A spin glass with unequal bonds on the kagome lattice, repeating every 12 sites

The infinite kagome lattice consists of the integer points (x, y) with x and y not both even, with metric R² = x² + xy + y². Spins σ = ±1 have H = −Σ J σσ′, with bonds on the pairs at R² = 1. The couplings have periods (4,0) and (0,4). A cell's sites are a (1,0), b (3,0), c (0,1), d (1,1), e (2,1), f (3,1), g (1,2), h (3,2), i (0,3), j (1,3), k (2,3), l (3,3). Two letters name a bond, which may cross into the next cell. Unless listed, J = 1.

Sample 1: J = −1 on fh, gi, gj, ij; J = 2 on cf, ch, de; J = −3 on ak; J = 3 on cd, dg, ef, eg, hl, kl.
Sample 2: J = −1 on ad; J = −2 on ak; J = 2 on ac, gj; J = 3 on bf, ef, kl.
Sample 3: J = −1 on ad, cd, ch, jk; J = −2 on dg; J = 2 on ak, cf, de, gi, ij; J = −3 on ef, kl; J = 3 on aj, hk.
Sample 4: J = −1 on kl; J = −2 on dg, gj; J = 2 on bf, bl, cd, ch, ij, jk; J = −3 on ad, be; J = 3 on bi, de.

Bound each sample's ground-state energy per cell, E₀, over all configurations of the infinite lattice.

Per cell, E = −S + 2W, where S is the sum of the strengths |J|, and W is that sum over the broken (positive) terms. A loop with a negative product of J is frustrated: it must break a bond. If such loops are weighted so that those through each term add to at most its strength, their total weight is at most W. Those tried here repeat no letter, and loops must close in the infinite lattice.

Sample 1 has S = 41. Its shortest candidates have 3 terms (ajk, cfh, gij), and the best weights give W ≥ 3. Breaking aj, fh, gi in every cell would pay for these, but gives adeblk no break. Allowing up to 6, 7 terms (6, 21 candidates) gives 4, 5.
The certificate puts weight 1 on cfh; 1/2 on ajk, gij, acfbij, cdgilh, acdeblk, adebilk, adefblk, cfegjkh. So E₀ ≥ −41 + 2·5 = −31.
Setting σ = +1 only on a, j breaks ac, ad, fh, gi, jk, so W = 5 and E₀ = −31. The shortest loops proved 60% of W. A ground state can break terms with spare strength only at zero density, and here these are ak, cd, de, dg, ef, eg, hk, hl, kl.

Sample 2 has S = 33. Its shortest candidates have 3 terms (acd, ajk), and the best weights give W ≥ 2. Breaking ad, aj in every cell would pay for these, but gives acdeblk no break. Allowing up to 7 terms (8 candidates) gives 3.
The certificate puts weight 1 on ajk, acdeblk, achligd. So E₀ ≥ −33 + 2·3 = −27.
Setting σ = +1 on the whole cell breaks ad, ak, so W = 3 and E₀ = −27. The shortest loops proved 67% of W. Strength is spare on bf, bi, cf, ef, eg, fh, gj, hk, ij, kl.

Sample 3 has S = 38. Its shortest candidates have 3 terms (ajk, bef, cfh, deg, hkl), and the best weights give W ≥ 5. Breaking be, ch, eg, hl, jk in every cell would pay for these, but gives adefblk no break. Allowing up to 6, 7 terms (6, 21 candidates) gives 5, 6.
The certificate puts weight 1 on ajk, cfh, deg, hkl, acfebij, adefblk. So E₀ ≥ −38 + 2·6 = −26.
Setting σ = +1 only on d, e, h, k breaks ak, be, eg, fh, hl, so W = 6 and E₀ = −26. The shortest loops proved 83% of W. Strength is spare on aj, cd, dg, ef, gi, gj, hk, ij, il, kl.

Sample 4 has S = 40. Its shortest candidates have 3 terms (acd, bef, deg, gij, hkl), and the best weights give W ≥ 5. Breaking ac, ef, eg, gi, hk in every cell would pay for these, but gives adeblk no break. Allowing up to 6, 7 terms (8, 17 candidates) gives 5, 6.
The certificate puts weight 1 on acd, bef, deg, gij, hkl, adcfbij. So E₀ ≥ −40 + 2·6 = −28.
Setting σ = +1 only on a, b, g, and reversing all spins with each step of (0,4), breaks ac, bf, eg, gi, kl, so W = 6 and E₀ = −28. The shortest loops proved 83% of W. Strength is spare on ad, ak, be, bi, bl, ch, de, dg, fh, gj, il, jk.

All this took 0.1 s.